Excited levels of a Coulomb-plus-logarithmic potential for bottom–charm mesons, bounded by tangent power laws

In the continuum in three dimensions, H = −0.4∇² + V(r), in GeV and GeV⁻¹, for a reduced mass of 1.25, with V(r) = −0.1/r + 0.6 ln r. A level (n,ℓ) has n radial nodes and angular momentum ℓ. Bound (0,5), (1,4), (2,2), (2,3), (0,8), (6,0), (2,8), (0,12) and (0,20), with errors relative to each level's kinetic energy.

Bounds are rounded outwards (lower ones down, upper ones up). Errors and gaps come from the printed numbers.

Here V′ = 0.1/r² + 0.6/r is positive, and V″ = −0.2(1 + 3r)/r³. If V is a convex function of h(r), each tangent c + a h lies below V and bounds every level from below, by min–max. Concavity gives upper bounds. Any contact radius t is valid. The tables round the best t, and give the tangent's a and c, the level in the potential a h, and the bound that results. Errors are measured from the middle of the node count's intervals, in the last table.

For h = −1/r, rV″ + 2V′ = 0.6/r is positive, so V is convex in h. Then a = 0.1 + 0.6t and c = 0.6(1 + ln(t)). The Coulomb levels give E ≥ c − 0.625a²/N², with N = n + ℓ + 1. This is best where t³V′ = 0.1t + 0.6t² equals 0.8N².
level | N | t | a | c | level of a h | lower | error
(0,5) | 6 | 6.8 | 4.180 | 1.7502 | −0.3033 | 1.446 | 7.0%
(1,4) | 6 | 6.8 | 4.180 | 1.7502 | −0.3033 | 1.446 | 21%
(2,2) | 5 | 5.7 | 3.520 | 1.6443 | −0.3098 | 1.334 | 40%
(2,3) | 6 | 6.8 | 4.180 | 1.7502 | −0.3033 | 1.446 | 34%
(0,8) | 9 | 10.3 | 6.280 | 1.99929 | −0.30431 | 1.694 | 4.8%
(6,0) | 7 | 8 | 4.900 | 1.8477 | −0.3063 | 1.541 | 75%
(2,8) | 11 | 12.6 | 7.660 | 2.1202 | −0.3031 | 1.817 | 19%
(0,12) | 13 | 14.9 | 9.0400 | 2.220817 | −0.302225 | 1.9185 | 3.2%
(0,20) | 21 | 24 | 14.500 | 2.50683 | −0.29797 | 2.2088 | 2.0%

For h = r², rV″ − V′ = −0.3/r² − 1.2/r is negative, so V is concave in h. Then a = 0.05(1 + 6t)/t³ and c = 0.15(−1/t − 2 + 4 ln(t)). The oscillator gives E ≤ c + M√(0.4a), with M = 4n + 2ℓ + 3. This is best where t³V′ = 0.1t + 0.6t² equals 0.2M².
level | M | t | a | c | level of a h | upper | error
(0,5) | 13 | 7.4 | 0.005602 | 0.8806 | 0.6154 | 1.496 | 9.3%
(1,4) | 15 | 8.6 | 0.004135 | 0.9736 | 0.6100 | 1.584 | 24%
(2,2) | 15 | 8.6 | 0.004135 | 0.9736 | 0.6100 | 1.584 | 41%
(2,3) | 17 | 9.7 | 0.003243 | 1.0478 | 0.6123 | 1.661 | 36%
(0,8) | 19 | 10.9 | 0.0025636 | 1.1195 | 0.6084 | 1.728 | 6.3%
(6,0) | 27 | 15.5 | 0.0012621 | 1.3348 | 0.6067 | 1.942 | 55%
(2,8) | 27 | 15.5 | 0.0012621 | 1.3348 | 0.6067 | 1.942 | 22%
(0,12) | 27 | 15.5 | 0.0012621 | 1.3348 | 0.6067 | 1.942 | 4.6%
(0,20) | 43 | 25 | 0.00048320 | 1.62533 | 0.59781 | 2.2232 | 2.8%

For h = ln r, rV″ + V′ = −0.1/r² is negative, so V is concave in h. Then a = 0.1/t + 0.6 and c = −0.1(1 + ln(t))/t. By scaling, E ≤ c + a[ε − ½ ln(2.5a)], where ε is a node-count bound for −∇² + ln r.
level | ε | t | a | c | level of a h | upper | error
(0,5) | 2.6727 | 7.1 | 0.6140845 | −0.041691 | 1.509644 | 1.46796 | 0.15%
(1,4) | 2.7416 | 7.6 | 0.613158 | −0.03984 | 1.55008 | 1.5103 | 0.44%
(2,2) | 2.6625 | 7 | 0.614286 | −0.04208 | 1.50377 | 1.4617 | 0.98%
(2,3) | 2.8105 | 8.1 | 0.612346 | −0.03817 | 1.59062 | 1.5525 | 0.71%
(0,8) | 3.0668 | 10.6 | 0.6094340 | −0.031706 | 1.740706 | 1.70900 | 0.079%
(6,0) | 3.1792 | 11.8 | 0.608475 | −0.02939 | 1.80684 | 1.7775 | 1.7%
(2,8) | 3.3385 | 13.9 | 0.6071942 | −0.026129 | 1.900401 | 1.87428 | 0.22%
(0,12) | 3.4275 | 15.2 | 0.60657895 | −0.024482 | 1.952769 | 1.92829 | 0.049%
(0,20) | 3.901 | 24 | 0.60416667 | −0.0174086 | 2.2322794 | 2.214871 | 0.024%

A validated node count gives the true levels. They are shown with the gap between the best bounds above and the uncertified kinetic energy and mean radius:
level | E between | envelope gap | ⟨T⟩ | ⟨r⟩
(0,5) | 1.467488 and 1.467489 | 7.2% | 0.307 | 7.29
(1,4) | 1.50894 and 1.50895 | 21% | 0.307 | 8.16
(2,2) | 1.45868 and 1.45869 | 41% | 0.309 | 7.87
(2,3) | 1.55033 and 1.55034 | 35% | 0.307 | 9.03
(0,8) | 1.708759 and 1.708760 | 4.9% | 0.305 | 10.8
(6,0) | 1.77241 and 1.77242 | 77% | 0.307 | 13.7
(2,8) | 1.873618 and 1.873619 | 19% | 0.304 | 14.8
(0,12) | 1.928140 and 1.928141 | 3.2% | 0.303 | 15.4
(0,20) | 2.2147998 and 2.2147999 | 2.0% | 0.302 | 24.6

Of the eight steps between these levels in order of energy, the envelopes prove (2,3) < (0,8), (6,0) < (2,8), (2,8) < (0,12) and (0,12) < (0,20). Convexity in −1/r itself (Baumgartner–Grosse–Martin) puts (1,4) above (0,5) and (2,3) above (1,4), in fact by 0.041 and 0.041. Concavity in r² puts (2,2) below (1,4), in fact by 0.050.